Two-dimensional LiB⁷⁺ at a bond length of 0.08: a lower bound from the local energy, built term by term

An electron moves in the xz plane around two fixed nuclei on the z axis: A, of charge 5, at z = −0.04, and B, of charge 3, at z = 0.04. The boron nucleus is A, not B. The electron's distances are a from A and b from B. E is the ground-state energy. In atomic units, without the constant Coulomb energy between A and B,
  H = −∇²/2 + V, with V = −5/a − 3/b.
A large variational calculation gives E ≈ −93.1559 (computed), and the continuum starts at 0. The task is to prove a lower bound without a basis set.

Use the elliptic coordinates λ = 25(a + b)/2 and μ = 25(a − b)/2, and let p = λ² − μ², so that λ ≥ 1, −1 ≤ μ ≤ 1 and V = 50μ/p − 200λ/p. The lowest state is unique and has no nodes, so it is a function of λ and μ. With Δ = ∇²,
  |∇λ|² = 625(λ² − 1)/p, |∇μ|² = 625(1 − μ²)/p, ∇λ·∇μ = 0, Δλ = 625λ/p, Δμ = −625μ/p.

The local energy of φ = exp(−S) is
  W = Hφ/φ = V + ΔS/2 − |∇S|²/2.
For any state ψ of this form, integration by parts gives ⟨ψ|H − W|ψ⟩ = ∫|∇ψ − ψ∇φ/φ|²/2 ≥ 0, so E ≥ inf W (Barta's inequality). Here S must be finite inside the region. It may have cusps, but no kink across a line, which would add a delta function to W. W is concave in the coefficients of S, so optimizing them is a convex problem with one constraint for each configuration, and only a few constraints are active. Adding a multiple of f to S changes W at the rate Δf/2 − ∇S·∇f. It can raise the best bound by at most its coefficient times the sum of these rates, weighted by the active constraints' Lagrange multipliers. Limits are for ε → 0⁺. Where W diverges, the constraint is that its leading coefficient is not negative, and the rates are those of that coefficient. The rates use the printed coefficients. Multipliers and optimized values are only computed. The multipliers add up to 1, apart from those where W diverges, and negligible ones are left out. “Proved” means that W ≥ the bound, with its denominators cleared, was verified rigorously for all configurations by Bernstein subdivision. Proved bounds are rounded down, and the gaps and their percentages come from the bounds and E as printed.

Start with S = αλ + βμ, for which
  W = −625α²(λ² − 1)/(2p) − 625β²(1 − μ²)/(2p) + 25(25α − 16)λ/(2p) + 25(4 − 25β)μ/(2p).
With β = 0.16 and α = 0.64, E ≥ −128 is proved, which leaves a gap of 35 to the computed E.
At the optimum, the active constraints are:
  (1) λ = 3, μ = 1 (on the axis, 0.080 from B): W = −625α²/2 + 1875α/16 − 625β/16 − 275/4, multiplier 1
  (2) λ = 1, μ = ε − 1 (at A): εW → 625α/4 + 625β/4 − 125, multiplier 1
  (3) λ = 1 + ε, μ = 1 (at B): εW → 625α/4 − 625β/4 − 75, multiplier 0.78
Constraint (1) lies on μ = 1, where
  W = −625α²/2 + 25(4 − 25β)/(2(λ² − 1)) + 25(25α − 16)λ/(2(λ² − 1)).

Each new term comes from a scan of simple ones, with constants sized from the variational wave function. Every candidate in turn is added, with all the coefficients roughly optimized, and one is picked by how much of the gap it closes, with a penalty for a long Δf. The other candidates shown are sampled afterwards, favouring those that gain, but leaving out any that beat it or nearly tie. Pairs of the candidates shown are tried too, though some may be skipped. A pair is kept only if it looks clearly better than those tried that include the term picked and have no tiny coefficient. The search also tries dropping a term that it added earlier, or changing any constant in it. These tries are reported only when they are adopted.

Round 1. About 45 candidates are tried for a term γf, including these:
  f = ln(1 + λ − μ), Δf = 625/((1 + λ − μ)²(λ − μ)).
  f = λμ², Δf = 625λ(2 − 3μ²)/p.
  f = ln(4 − μ), Δf = (625μ/(4 − μ) − 625(1 − μ²)/(4 − μ)²)/p.
  f = λμ, Δf = 0.
  f = μ², Δf = 1250(1 − 2μ²)/p.
With all the coefficients optimized again:
  f | rates at (1), (2), (3) | weighted sum | best γ | bound
  ln(1 + λ − μ) | −120, 0, 310 | 120 | no gain (meaning under about 1% of what is left to gain)
  λμ² | −520, −160, −160 | −800 | −0.065 | −113.2
  ln(4 − μ) | 13, −31, 52 | 23 | 2.2 | −98.0
  λμ | −400, 0, 0 | −400 | no gain
  μ² | −78, −310, −310 | −630 | −0.068 | −97.6
Keep μ², so that S = αλ + βμ + γμ².
With γ = −0.068, β = 0.169 and α = 0.53, E ≥ −97.8 is proved, which leaves a gap of 4.6.
At the optimum, the active constraints are:
  (1) λ = 1.58, μ = −0.65 (0.037 from A): multiplier 0.79
  (2) λ = 1.6, μ = 1 (on the axis, 0.024 from B): multiplier 0.21

Round 2. About 45 candidates are tried for a term δf, including these:
  f = ln(1 + λ), Δf = (625λ/(1 + λ) − 625(λ² − 1)/(1 + λ)²)/p.
  f = ln(1 + μ²), Δf = (1250(1 − 2μ²)/(1 + μ²) + 2500(μ⁴ − μ²)/(1 + μ²)²)/p.
  f = ln(5 + λ), Δf = (625λ/(5 + λ) − 625(λ² − 1)/(5 + λ)²)/p.
  f = μ⁶, Δf = 3750(5μ⁴ − 6μ⁶)/p.
With all the coefficients optimized again:
  f | rates at (1), (2) | weighted sum | best δ | bound
  ln(1 + λ) | −34, −50 | −37 | −0.066 | −95.2
  ln(1 + μ²) | 1.1, −200 | −41 | −0.017 | −96.9
  ln(5 + λ) | −5.3, −8.8 | −6.0 | −0.20 | −96.5
  μ⁶ | 430, −1200 | 88 | 0.0015 | −97.5
Keep ln(1 + λ), so that S = αλ + βμ + γμ² + δ ln(1 + λ).
With δ = −0.066, γ = −0.066, β = 0.168 and α = 0.55, E ≥ −95.4 is proved, which leaves a gap of 2.2.
At the optimum, the active constraints are:
  (1) λ = 2.24, μ = −0.65 (0.064 from A): multiplier 0.87
  (2) λ = 1, μ = −0.65 (between A and B, 0.014 from A): multiplier 0.13
  (3) λ = 1 + ε, μ = 1 (at B): εW → 625α/4 − 625β/4 − 625γ/2 + 625δ/8 − 75, multiplier 0.3
Constraint (2) lies on λ = 1, where
  W = 625γ + 25(50α + 25δ − 32)/(4(1 − μ²)) + 25(4 − 25β)μ/(2(1 − μ²)) − 625γμ²/(1 − μ²) − 625(β + 2γμ)²/2.

Round 3. About 40 candidates are tried for a term ηf, including these:
  f = ln(2 − μ), Δf = (625μ/(2 − μ) − 625(1 − μ²)/(2 − μ)²)/p.
  f = 1/(4 + μ), Δf = (625μ/(4 + μ)² + 1250(1 − μ²)/(4 + μ)³)/p.
  f = μ⁴, Δf = 2500(3μ² − 4μ⁴)/p.
  f = μ/λ, Δf = −1250μ/(λ³p).
With all the coefficients optimized again:
  f | rates at (1), (2), (3) | weighted sum | best η | bound
  ln(2 − μ) | −15, −120, 160 | 19 | 0.093 | −94.15
  1/(4 + μ) | −0.073, −0.58, 6.3 | 1.8 | 1.2 | −93.44
  μ⁴ | 170, 1400, −630 | 140 | 0.0035 | −94.75
  μ/λ | −39, 540, −310 | −57 | no gain
Keep 1/(4 + μ), so that S = αλ + βμ + γμ² + δ ln(1 + λ) + η/(4 + μ).
With η = 1.2, δ = −0.071, γ = −0.08696, β = 0.2507 and α = 0.5443, E ≥ −93.45 is proved, which leaves a gap of 0.29.
At the optimum, the active constraints are:
  (1) λ = 2.25, μ = −0.24 (0.080 from A): multiplier 0.91
  (2) λ = 1, μ = −0.24 (between A and B, 0.030 from A): multiplier 0.09
  (3) λ = 1, μ = ε − 1 (at A): εW → 625α/4 + 625β/4 − 625γ/2 + 625δ/8 − 625η/36 − 125, multiplier 0.31
  (4) λ = 1 + ε, μ = 1 (at B): εW → 625α/4 − 625β/4 − 625γ/2 + 625δ/8 + 25η/4 − 75, multiplier 0.23

Round 4. About 35 candidates are tried for a term ζf, including these:
  f = μ⁶.
  f = ln(1.3 + μ), Δf = (625(μ² − 1)/(1.3 + μ)² − 625μ/(1.3 + μ))/p.
  f = μ/(1 + λ), Δf = −1875μ/((1 + λ)²(λ² − μ²)).
  f = μ⁴.
  f = μ/λ.
With all the coefficients optimized again:
  f | rates at (1), (2), (3), (4) | weighted sum | best ζ | bound
  μ⁶ | 5.9, 31, −940, −940 | −500 | −0.00048 | −93.327
  ln(1.3 + μ) | −61, −330, 520, −68 | 60 | 0.0033 | −93.294
  μ/(1 + λ) | −9.28, −5.17, 117, −117 | 0.45 | no gain
  μ⁴ | 41, 220, −630, −630 | −280 | −0.00061 | −93.356
  μ/λ | −21, 29, 310, −310 | 8.3 | no gain
Keep ln(1.3 + μ), so that S = αλ + βμ + γμ² + δ ln(1 + λ) + η/(4 + μ) + ζ ln(1.3 + μ).
With ζ = 0.003, η = 1.4, δ = −0.071, γ = −0.08886, β = 0.26037 and α = 0.54363, E ≥ −93.298 is proved, which leaves a gap of 0.14.

In all, S = 0.54363λ + 0.26037μ − 0.08886μ² − 0.071 ln(1 + λ) + 1.4/(4 + μ) + 0.003 ln(1.3 + μ)
gives E ≥ −93.298. The gap is 0.41% of the first one, and 0.15% of the binding energy. Optimized, all the terms give −93.294, and leaving out one that was added earlier would give:
  without μ²: −98.5
  without ln(1 + λ): −95.8
  without 1/(4 + μ): −94.27